Moment hierarchy for the mixed-spin (1/2, 5/2) Heisenberg model on the pendant-spin prismatic pentagonal lattice, J = (0.5, 0.5, 0.3, 0.2, 1)

Spins 1/2 (A and C sites) and 5/2 (B and D sites) sit on the infinite prismatic pentagonal lattice with one extra site hanging from every site. Its 2D cell has six sites (A, B1, B2, C1, C2, D), and B2(−1,0) is B2 shifted by (−1,0) cells. Each cell's eight bonds form five symmetry classes:
class 1, J₁ = 0.5: B1–B2, B1–B2(−1,0) (making chains)
class 2, J₂ = 0.5: A–B1, A–B2(0,−1) (making three-site paths)
class 3, J₃ = 0.3: A–A(1,0) (making chains)
class 4, J₄ = 0.2: B1–C1, B2–C2 (to the pendant sites, making dimers)
class 5, J₅ = 1: A–D (to the pendant sites, making dimers)
H = Σ J Sᵢ·Sⱼ counts each bond once, with ħ = 1. Bound the ground-state energy per site, e.

Bounds and proved ranges are rounded outwards (lower ends down, upper ends up). Gaps and percentages come from the printed numbers.

Let c₁, c₂, c₃, c₄, c₅ be the means of ⟨S·S⟩ over each class. Then e = (1/6)c₁ + (1/6)c₂ + 0.05 c₃ + (1/15)c₄ + (1/6)c₅. Squares give a first bound. Their four-spin terms cancel by S×S = iS, and an unbonded pair is given its extreme S·S.
Let S be A's spin, and L₂ the sum over B1, B2(0,−1), L₃ the sum over A(1,0), A(−1,0) and L₅ the spin of D. For U = −5.1 S − 0.2 L₂ − 0.1 L₃ − 0.5 L₅ + iS×(0.4 L₂ + 0.1 L₃ + L₅) and V = 2.6 + S·(0.4 L₂ + 0.1 L₃ + L₅),
  0 ≤ U†·U + V² = 26.2675 + 7.88 S·L₂ + 2.53 S·L₃ + 18.5 S·L₅ + 0.16 L₂² + 0.1 L₂·L₃ + 0.8 L₂·L₅ + 0.0175 L₃² + 0.25 L₃·L₅ + L₅².
On average S·L₂ = 2c₂, S·L₃ = 2c₃, S·L₅ = c₅, L₂² ≤ 30, L₂·L₃ ≤ 5, L₂·L₅ ≤ 12.5, L₃² ≤ 2, L₃·L₅ ≤ 2.5 and L₅² = 8.75, so 15.76 c₂ + 5.06 c₃ + 18.5 c₅ ≥ −50.9775.
Let S be B1's spin, and L₁ the sum over B2, B2(−1,0), L₂ the spin of A and L₄ the spin of C1. For U = −6.6 S − 2.5 L₁ − 1.2 L₂ − 2L₄ + iS×(L₁ + 0.5 L₂ + 0.8 L₄) and V = 16.5 + S·(L₁ + 0.5 L₂ + 0.8 L₄),
  0 ≤ U†·U + V² = 653.4 + 73.2 S·L₁ + 37.49 S·L₂ + 59.52 S·L₄ + 15L₁² + 14.75 L₁·L₂ + 24L₁·L₄ + 3.6275 L₂² + 11.8 L₂·L₄ + 9.6 L₄².
On average S·L₁ = 2c₁, S·L₂ = c₂, S·L₄ = c₄, L₁² ≤ 30, L₁·L₂ ≤ 2.5, L₁·L₄ ≤ 2.5, L₂² = 0.75, L₂·L₄ ≤ 0.25 and L₄² = 0.75, so 146.4 c₁ + 37.49 c₂ + 59.52 c₄ ≥ −1213.145625.
Multiplying by 0.007867 and 0.001138 and adding gives e ≥ −1.7816 + R, with the remainder R = 0.00007 c₁ + 0.00002 c₂ + 0.0102 c₃ − 0.00107 c₄ + 0.02113 c₅ (rounded away from zero). Since c₁ ≥ −35/4, c₂ ≥ −7/4, c₃ ≥ −3/4, c₄ ≤ 5/4 and c₅ ≥ −7/4, R ≥ −0.04662. So e ≥ −1.8283.

Any state bounds e from above. These repeat a unit along the given cell vectors, perhaps with commuting or disjoint gates on top, so that interval arithmetic can evaluate them on the infinite lattice.
optimized unit | repeated by | e ≤
twelve unentangled spins | (1,0) (1,−2) | −1.5291
twelve spins with 16 commuting gates exp(−iθSᶻSᶻ), one a bond, in local axes | (1,0) (1,−2) | −1.6893
two 8-site, one 4-site and four 1-site clusters | (2,0) (1,−2) | −1.6673
one 8-site and one 4-site cluster joined by two 2-site gates | (1,0) (1,−2) | −1.7073

The matrix ⟨P†Q⟩ over any list of operators is positive semidefinite in every state. A ground state averaged over symmetries keeps its energy, so entries can be equated under translations and 4 point operations, and many vanish or coincide by spin symmetries and time reversal. Optimizing over the remaining entries, or moments, is a semidefinite program, whose dual certificate is verified in interval arithmetic. Lists are centred on A, B1, C1 and D, with 1 included, and reach is the sum of an operator's sites' distances from the centre, in bonds. For example, with A, B1, A(1,0) as sites 0 to 2, the matrix's real part, summed over components, includes
P \ Q | S₀ | S₁ | S₂ | iS₀×S₁ | iS₀×S₂
S₀ | 3/4 | c₂ | c₃ | −c₂ | −c₃
S₁ | c₂ | 35/4 | ⟨S₁·S₂⟩ | c₂ | 0
S₂ | c₃ | ⟨S₁·S₂⟩ | 3/4 | 0 | c₃
iS₀×S₁ | −c₂ | c₂ | 0 | 35/8 − (1/2)c₂ | (1/2)⟨S₁·S₂⟩
iS₀×S₂ | −c₃ | 0 | c₃ | (1/2)⟨S₁·S₂⟩ | 3/8 − (1/2)c₃

rung | operators added (how many at each centre) | moments | e ≥ | relative gap to −1.7073 | uncertified c₁, c₂, c₃, c₄, c₅ | seconds
1 | Sᵢ to reach 1 (6+5+2+2) | 14 | −2.5206 | 48% | −8.75, −2.56, −0.75, −2.56, −2.56 | <0.1
2 | Sᵢ to reach 3 (44+34+15+20) | 135 | −2.4456 | 43% | −8.75, −2.56, 0.75, −2.56, −2.56 | <0.1
3 | Sᵢ·Sⱼ on bonds to reach 4 (23+17+4+5) | 206 | −2.0890 | 22% | −8.75, −1.50, 0.22, −1.75, −1.65 | <0.1
4 | Sᵢ×Sⱼ on bonds to reach 4 (23+17+4+5) | 334 | −1.7542 | 2.7% | −7.16, −1.21, 0.19, −1.42, −1.64 | 0.1
5 | rank-2 SᵢSⱼ on bonds to reach 4 (23+17+4+5) | 334 | −1.7542 | 2.7% | −7.16, −1.21, 0.19, −1.42, −1.64 | 0.2
6 | products of spins two steps apart to reach 3 (96+66+9+12) | 1033 | −1.7378 | 1.8% | −7.13, −1.17, 0.18, −1.38, −1.62 | 0.8
7 | three-spin products to reach 2 (40+24+0+0) | 1245 | −1.7362 | 1.7% | −7.13, −1.17, 0.18, −1.38, −1.62 | 2
8 | Sᵢ to reach 5 (118+103+63+76); Sᵢ·Sⱼ on bonds to reach 6 (53+40+17+23); Sᵢ×Sⱼ on bonds to reach 6 (53+40+17+23); rank-2 SᵢSⱼ on bonds to reach 6 (53+40+17+23); three-spin products to reach 3 (96+64+12+16) | 4371 | −1.7308 | 1.4% | −7.10, −1.17, 0.18, −1.37, −1.62 | 27
Rank 2 is the symmetric traceless part of the tensor product, and pairs two steps apart get all three products. Three-spin products live on connected triples, as Sᵢ(Sⱼ·Sₖ) and Sᵢ·(Sⱼ×Sₖ). The levels of a two-arm star require c₂ + c₅ ≥ −3, but rungs 1, 2 and 3 have −5.12, −5.12 and −3.15. Rung 4 has −2.85.

Starting from rung 7's −1.7362, each group of operators is either dropped or extended by one shell, and the extensions' gains were used to choose rung 8:
operators | e ≥ if dropped | next reach (how many) | moments | e ≥ if extended
Sᵢ | −1.7658 | 4 (76+63+34+44) | 1874 | −1.7339
Sᵢ·Sⱼ on bonds | −1.7388 | 5 (47+36+14+19) | 1508 | −1.7360
Sᵢ×Sⱼ on bonds | −1.7469 | 5 (47+36+14+19) | 1765 | −1.7345
rank-2 SᵢSⱼ on bonds | −1.7362 | 5 (47+36+14+19) | 2028 | −1.7362
products of spins two steps apart | −1.7440 | 4 (222+159+48+72) | 2996 | −1.7343
three-spin products | −1.7378 | 3 (96+64+12+16) | 1708 | −1.7349
Dropping Sᵢ costs most, 0.0296 or 102% of that rung's gap. Of the extensions that were run, that of Sᵢ gains most, 0.0023 or 8.0% of that rung's gap. Adding Sᵢ·Sⱼ on bonds gained 0.3566 at first, but only 0.0026 of that is lost by dropping them now.

Rung 8 raises the −1.8283 worked out above to −1.7308, with a separate certificate that isn't printed. So −1.7308 ≤ e ≤ −1.7073, which is 0.1782 to 0.2017 below the unentangled state's −1.5291. Minimizing and maximizing a mean under rung 7 and e ≤ −1.7073 bounds it too.
symmetry-averaged mean | rung 8, uncertified | best trial state | proved range
c₁ | −7.098 | −7.023 | −7.255 to −6.805
c₂ | −1.169 | −1.092 | −1.410 to −0.784
c₃ | 0.177 | 0.186 | not run
c₄ | −1.373 | −1.354 | not run
c₅ | −1.622 | −1.643 | ≤ −1.296
S·S on A–C1 (2 steps) | 0.227 | not run | ≥ 0.039
S·S on A–D(1,0) (2 steps) | −1.026 | not run | −1.389 to 0.206
S·S on A–C2 (3 steps) | −0.217 | not run | −0.347 to −0.023
S·S on A–C1(1,0) (3 steps) | 0.217 | not run | not run
S·S on A–C2(1,0) (4 steps) | −0.211 | not run | not run

At other values of J₁, rung 7 and a state with commuting gates, its repeating unit and angles chosen afresh for each row, give these bounds, beside some of the rung's uncertified means:
J₁ | e ≥ | e ≤ | relative gap | c₁ | S·S on A–C1
−0.1 | −0.7784 | −0.7735 | 0.63% | 6.05 | 0.22
0.1 | −0.8000 | −0.7862 | 1.8% | −6.79 | 0.22
0.3 | −1.2634 | −1.2342 | 2.4% | −7.05 | 0.23
0.7 | −2.2126 | −2.1464 | 3.1% | −7.16 | 0.23
0.9 | −2.6910 | −2.6046 | 3.3% | −7.19 | 0.23
1.3 | −3.6511 | −3.5224 | 3.7% | −7.21 | 0.23